Relaxation rate of a birth–death process with inflow

A count n = 0, 1, 2, … rises by one at rate b(n) = 16 (inflow) and falls by one at rate d(n) = 8 min(n, 2) + 3 max(n − 2, 0) (service + impatience). Bound the generator's gap Δ, with no cut-off on n.

Bounds are rounded outwards (lower ones down, upper ones up), and the constant B in Hardy's inequality is rounded up. Percentages come from the printed bounds.

For any observable f, the differences f(n+1) − f(n) decay under a tridiagonal matrix whose row n is −d(n), a(n) = b(n) + d(n+1), −b(n+1). Constants drop out, so its lowest level is Δ. A positive trial vector with successive ratios v(n) gives Chen's Barta-type bound Δ ≥ inf κ(n), κ = a(n) − d(n)/v(n−1) − b(n+1)v(n).
With v = 1, κ = 3 for n ≥ 2, and runs 8, 8, 3, 3, 3, 3, …. Its least value is at n = 2, so Δ ≥ 3.

From π(n+1)/π(n) = b(n)/d(n+1), the equilibrium π runs 0.1046, 0.2093, 0.2093, 0.1762, 0.1282, 0.0820, 0.0469, 0.0242, 0.0114, 0.0049, …, with median 2. Hardy's inequality gives Δ ≥ 1/(4B), where B is the largest product of a tail's probability and the resistance Σ1/(πb) between it and the median. From the unrounded π, the largest on each side are 0.105 × 0.896 for n ≤ 0 and 0.172 × 1.14 for n ≥ 5. So Δ ≥ 1/(4 × 0.197) ≥ 1.26.

To force κ ≥ x, take p(n) = b(n+1)v(n) from the pivots p(n) = a(n) − x − b(n)d(n)/p(n−1):
n | b | d | a | p at x = 3.99, rounded down | at 4.01, up
0 | 16 | 0 | 24 | 20.01 | 19.99
1 | 16 | 8 | 32 | 21.61 | 21.59
2 | 16 | 16 | 35 | 19.16 | 19.14
3 | 16 | 19 | 38 | 18.14 | 18.11
4 | 16 | 22 | 41 | 17.6 | 17.56
5 | 16 | 25 | 44 | 17.28 | 17.22
6 | 16 | 28 | 47 | 17.08 | 16.98
7 | 16 | 31 | 50 | 16.97 | 16.78
8 | 16 | 34 | 53 | 16.95 | 16.58
9 | 16 | 37 | 56 | 17.08 | 16.29
10 | 16 | 40 | 59 | 17.53 | 15.71
11 | 16 | 43 | 62 | 18.76 | 14.2
12 | 16 | 46 | 65 | 21.77 | 9.16
13 | 16 | 49 | 68 | – | −21.59
As p(12) ≥ (4/3)b(13), continue with v = 4/3. Then κ(13 + j) − 3.99 ≥ (225j + 1778)/300 ≥ 0, so Δ ≥ 3.99. The pivot −21.59 shows that a finite block has a level at or below 4.01, so Δ ≤ 4.01.

The same two tests, with x optimized:
pivots kept | tail v | Δ ≥ | Δ ≤ | width over the best upper bound | seconds
3 | 11/10 | 3.12 | 11.3 | 205% | 0.03
5 | 8/7 | 3.79 | 6.56 | 69% | 0.02
8 | 11/10 | 3.955 | 4.47 | 13% | 0.02
10 | 21/20 | 3.9974 | 4.12 | 3.1% | 0.02
13 | 21/20 | 3.99910 | 4.0083 | 0.23% | 0.03
15 | 21/20 | 3.99934 | 4.0005 | 0.029% | 0.03
18 | 21/20 | 3.99937 | 3.99941 | 0.0010% | 0.03

So 3.99937 ≤ Δ ≤ 3.99941, a width of 0.0010% of the upper bound. Hardy reaches 32% of that bound, and v = 1 reaches 75%. The test function n has ⟨b⟩/Var n ≈ 16.0/3.80, about 1.05 times that bound (uncertified).